Confinement by zero-point motion across flat valleys

(a) A particle in three dimensions has H = −∇² + V with V = x²y²/2 + 18x²z² + 8y²z² (ħ²/2m = 1). E₀ is its lowest energy. V vanishes along every axis. Show that the spectrum is discrete all the same, and enclose E₀.
(b) As in (a), with V = 2x²y² + 18x²z² + 8y²z².
(c) As in (a), with V = 8x²y² + 18x²z² + 8y²z².

Bounds are rounded outwards (lower ones down, upper ones up), and the constant 1.018 is rounded down. Percentage gaps come from the rounded numbers as printed.

(a) Split each term 2kx²y² of V into equal halves. One borrows a share s of y's kinetic energy, with −s∂²/∂y² + kx²y² ≥ √(sk)|x|, and the other borrows likewise from x. What is left separates, and −μ∂²/∂x² + g|x| ≥ 1.018(μg²)^(1/3) by the first zero of Ai′. That operator has a discrete spectrum, so H has too.

Let x lend 1/4, y lend 1/4 and z lend 1/4 to each term that contains it. Then
  x: μ = 1 − 2(1/4) = 1/2, g = √((1/4)·(1/4)) + √((1/4)·9) = 1/4 + 3/2 = 7/4, μg² = 49/32
  y: μ = 1 − 2(1/4) = 1/2, g = √((1/4)·(1/4)) + √((1/4)·4) = 1/4 + 1 = 5/4, μg² = 25/32
  z: μ = 1 − 2(1/4) = 1/2, g = √((1/4)·9) + √((1/4)·4) = 3/2 + 1 = 5/2, μg² = 25/8
so E₀ ≥ 1.018[(49/32)^(1/3) + (25/32)^(1/3) + (25/8)^(1/3)] > 3.59.

Upper bound. Let ψ² be Gaussian with variances (α, β, δ) and mean 0, so that its kinetic energy is 1/(4α) + 1/(4β) + 1/(4δ). Here ⟨V⟩ = αβ/2 + 18αδ + 8βδ. With α = 3/10, β = 2/5 and δ = 1/5, E₀ ≤ (5/6 + 5/8 + 5/4) + (3/50 + 27/25 + 16/25) = 2693/600 < 4.49.

So 3.59 ≤ E₀ ≤ 4.49, a gap of 20% of the upper bound.

(b) Let x lend 1/4, y lend 1/4 and z lend 1/4 to each term that contains it. Then
  x: μ = 1 − 2(1/4) = 1/2, g = √((1/4)·1) + √((1/4)·9) = 1/2 + 3/2 = 2, μg² = 2
  y: μ = 1 − 2(1/4) = 1/2, g = √((1/4)·1) + √((1/4)·4) = 1/2 + 1 = 3/2, μg² = 9/8
  z: μ = 1 − 2(1/4) = 1/2, g = √((1/4)·9) + √((1/4)·4) = 3/2 + 1 = 5/2, μg² = 25/8
so E₀ ≥ 1.018[2^(1/3) + (9/8)^(1/3) + (25/8)^(1/3)] > 3.82.

Upper bound. Here ⟨V⟩ = 2αβ + 18αδ + 8βδ. With α = 1/3, β = 1/3 and δ = 1/6, E₀ ≤ (3/4 + 3/4 + 3/2) + (2/9 + 1 + 4/9) = 14/3 < 4.67.

So 3.82 ≤ E₀ ≤ 4.67, a gap of 18% of the upper bound.

(c) Let x lend 1/4, y lend 1/4 and z lend 1/4 to each term that contains it. Then
  x: μ = 1 − 2(1/4) = 1/2, g = √((1/4)·4) + √((1/4)·9) = 1 + 3/2 = 5/2, μg² = 25/8
  y: μ = 1 − 2(1/4) = 1/2, g = √((1/4)·4) + √((1/4)·4) = 1 + 1 = 2, μg² = 2
  z: μ = 1 − 2(1/4) = 1/2, g = √((1/4)·9) + √((1/4)·4) = 3/2 + 1 = 5/2, μg² = 25/8
so E₀ ≥ 1.018[(25/8)^(1/3) + 2^(1/3) + (25/8)^(1/3)] > 4.25.

Upper bound. Here ⟨V⟩ = 8αβ + 18αδ + 8βδ. With α = 1/4, β = 1/4 and δ = 1/4, E₀ ≤ (1 + 1 + 1) + (1/2 + 9/8 + 1/2) = 41/8 < 5.13.

So 4.25 ≤ E₀ ≤ 5.13, a gap of 17% of the upper bound.